Choosing moments to bound the energy of a C₁₁H₁₁ radical with one square in the Hubbard model

The molecule is C₁₁H₁₁, with the SMILES [CH2]C(=C)C=C1C=CC1=CC=C. Its 11 carbons, numbered in that order, have one π orbital each, and the 11 bonds are 1–2–3, 4–5–…–11, 2–4 and 5–8. The Hamiltonian is H = −t Σ hᵢⱼ + U Σ nᵢ↑nᵢ↓, where hᵢⱼ = Σσ (c†ᵢσ cⱼσ + h.c.) hops along a bond. Here t = 1 and U = 8, so energies are in units of t.

E₀ is the lowest energy of this finite lattice model with 11 π electrons. Which of nine families of constraints raise a lower bound on it most cheaply?

Bounds are rounded outwards (lower ones down, upper ones up). Unless stated otherwise, gaps and percentages come from the printed numbers.

The Hückel levels are ±2.331, ±1.748, ±1.414, ±0.572, ±0.429 and 0, so 11 free electrons leave an open shell, with one in the orbital at 0, at a total of −12.99. With the interaction, the best determinant found gives E₀ ≤ −2.680, and a Lanczos vector of spin 1/2 over 213,444 determinants gives E₀ ≤ −3.474. Their difference, 0.794, serves as the correlation energy.

A ground state chosen with total Sᶻ = ½ makes the matrix ⟨A†B⟩ positive semidefinite for A, B in any list of operators, and has ⟨A†(Σnᵢ − 11)⟩ = ⟨A†(Sᶻ − ½)⟩ = 0, so the least ⟨H⟩ under these conditions is a lower bound. The first list has 1, cᵢσ, nᵢ, nᵢ↑nᵢ↓, cᵢ↑cᵢ↓, the spins Sᵢ and their adjoints. Averaging over particle–hole conjugation and the symmetry (1↔3) leaves 387 unknown moments, and the bound is −12.989, which up to rounding is no better than dropping the interaction. No state has the optimal moments found. They make atom 2 empty, single and double with probabilities p₀ = 0.000, p₁ = 1.000 and p₂ = 0.000, for which Cauchy–Schwarz limits √(⟨h₁₂⟩² + ⟨h₂₃⟩² + ⟨h₂₄⟩²) to √(8p₁)(√p₀ + √p₂) = 0.00, yet they have √(1.286² + 1.286² + 0.824²) = 2.00.

At atom 2 the equations of motion are
  [c₂↑, H] = −c₁↑ − c₃↑ − c₄↑ + 8n₂↓c₂↑,
  [n₂↓c₂↑, H] = 8n₂↓c₂↑ − (n₂↓c₁↑ − S⁻₂c₁↓ + c†₁↓c₂↑c₂↓) − (n₂↓c₃↑ − S⁻₂c₃↓ + c†₃↓c₂↑c₂↓) − (n₂↓c₄↑ − S⁻₂c₄↓ + c†₄↓c₂↑c₂↓).
They suggest some of these nine candidates, each taken together with adjoints, spin-rotated images and i ↔ j:
- Hubbard operators: nᵢ↓cᵢ↑ on the 11 atoms
- bond hops: c†ᵢσ cⱼσ′ on the 11 bonds
- spin-dressed electrons: Sᶻᵢcⱼ↑ + S⁻ᵢcⱼ↓ on the 11 bonds
- pair-dressed holes: c†ⱼ↓cᵢ↑cᵢ↓ on the 11 bonds
- spin-3/2 operators: S⁺ᵢcⱼ↓ on the 11 bonds
- assisted hops: Σσ (nᵢ,−σ − ½)c†ᵢσ cⱼσ on the 11 bonds
- distant pair dressings: c†ₖ↓cᵢ↑cᵢ↓ on the 12 pairs i, k two bonds apart
- distant pairs: cᵢσ cₖσ′ on the 12 pairs i, k two bonds apart
- three-site density matrices: ρ ⪰ 0 on the 14 connected triples

Each round tries every candidate left. The table gives the share of the remaining gap that it closes, and in brackets the moments that it adds. Of those that close at least 2% and a third of the round's largest share, the best per added moment is kept. A row ends when its family is kept, and too large means over 3500 moments. Nothing tried in round 6 reaches 2%, so we stop there. Figures for sets whose bounds aren't printed use unrounded values.

candidate | round 1 | round 2 | round 3 | round 4 | round 5 | round 6
Hubbard operators | 89% (137)
bond hops | 85% (591) | 4% (571) | 15% (508) | 4% (459) | 3% (383) | 1% (383)
spin-dressed electrons | 0% (388) | 58% (520)
pair-dressed holes | 62% (341) | 4% (483) | 1% (784) | 7% (751) | 18% (600)
spin-3/2 operators | 0% (569) | 0.2% (701) | 48% (868) | 12% (868) | 3% (742) | too large
assisted hops | 66% (533) | 0% (503) | 0.1% (503) | 0.4% (490) | 1% (376) | 1% (376)
distant pair dressings | 3% (367) | 1% (517) | 1% (886) | 7% (846) | 4% (733) | too large
distant pairs | 4% (261) | 0% (240) | 42% (240)
three-site density matrices | 88% (1147) | 38% (1085) | 55% (921) | 22% (908)

round | added | moments | largest block | seconds for the kept set | E₀ ≥ | gap/correlation energy
1 | Hubbard operators | 524 | 20 | 0.4 | −4.513 | 131%
2 | spin-dressed electrons | 1044 | 40 | 1.5 | −3.907 | 55%
3 | distant pairs | 1284 | 40 | 1.9 | −3.724 | 31%
4 | three-site density matrices | 2192 | 40 | 11 | −3.668 | 24%
5 | pair-dressed holes | 2792 | 60 | 18 | −3.634 | 20%

The spin-dressed electrons work together with the Hubbard operators: they raise the bound by under 0.001 in round 1, but by 0.606 in round 2. Once the Hubbard operators are in, the gain from three-site density matrices falls from 8.370 to 0.397. Leaving one family out of the final set multiplies its gap by 4.0 (Hubbard operators), 3.2 (spin-dressed electrons), 1.00 (distant pairs), 1.45 (three-site density matrices) and 1.21 (pair-dressed holes).

Here are some uncertified moments of the optima found, beside the symmetry-averaged trial state's. Spin correlations are left out where the energy needn't fix them yet.

moment | round 1 | round 2 | round 5 | trial state
⟨n₁↑n₁↓⟩ | 0.020 | 0.019 | 0.019 | 0.020
⟨n₂↑n₂↓⟩ | 0.059 | 0.052 | 0.051 | 0.049
⟨n₄↑n₄↓⟩ | 0.038 | 0.038 | 0.039 | 0.035
⟨n₅↑n₅↓⟩ | 0.052 | 0.049 | 0.048 | 0.046
⟨n₆↑n₆↓⟩ | 0.036 | 0.035 | 0.036 | 0.034
⟨n₇↑n₇↓⟩ | 0.036 | 0.035 | 0.036 | 0.035
⟨n₈↑n₈↓⟩ | 0.052 | 0.049 | 0.048 | 0.045
⟨h₁₂⟩ | 0.727 | 0.637 | 0.613 | 0.632
⟨h₂₄⟩ | 0.714 | 0.627 | 0.561 | 0.464
⟨h₄₅⟩ | 0.718 | 0.712 | 0.739 | 0.705
⟨h₅₆⟩ | 0.672 | 0.590 | 0.524 | 0.476
⟨h₅₈⟩ | 0.628 | 0.498 | 0.455 | 0.428
⟨h₆₇⟩ | 0.714 | 0.685 | 0.712 | 0.708
⟨h₇₈⟩ | 0.671 | 0.592 | 0.527 | 0.478
⟨S₁·S₂⟩ | – | −0.426 | −0.388 | −0.414
⟨S₂·S₄⟩ | – | −0.400 | −0.309 | −0.231
⟨S₄·S₅⟩ | – | −0.492 | −0.485 | −0.480
⟨S₅·S₆⟩ | – | −0.432 | −0.314 | −0.278
⟨S₅·S₈⟩ | – | −0.333 | −0.226 | −0.224
⟨S₆·S₇⟩ | – | −0.528 | −0.515 | −0.526

With the multipliers checked in interval arithmetic, the families kept give −3.634 ≤ E₀ ≤ −3.474. For other values of U, here is the bracket with the first list and Hubbard operators, and the share of it that one more family closes.

U | 1 | 2 | 4 | 16
E₀ ≤ | −10.597 | −8.663 | −5.990 | −1.827
E₀ ≥ | −10.781 | −9.177 | −6.962 | −2.540
bond hops | 0.3% | 3% | 6% | 3%
spin-dressed electrons | 57% | 59% | 58% | 61%
pair-dressed holes | 15% | 8% | 6% | 2%
spin-3/2 operators | 2% | 1% | 0.4% | 0.3%
assisted hops | 0% | 0% | 0% | 0.1%
distant pair dressings | 19% | 10% | 4% | 0.1%
distant pairs | 0% | 0% | 0% | 0%
three-site density matrices | 28% | 26% | 31% | 44%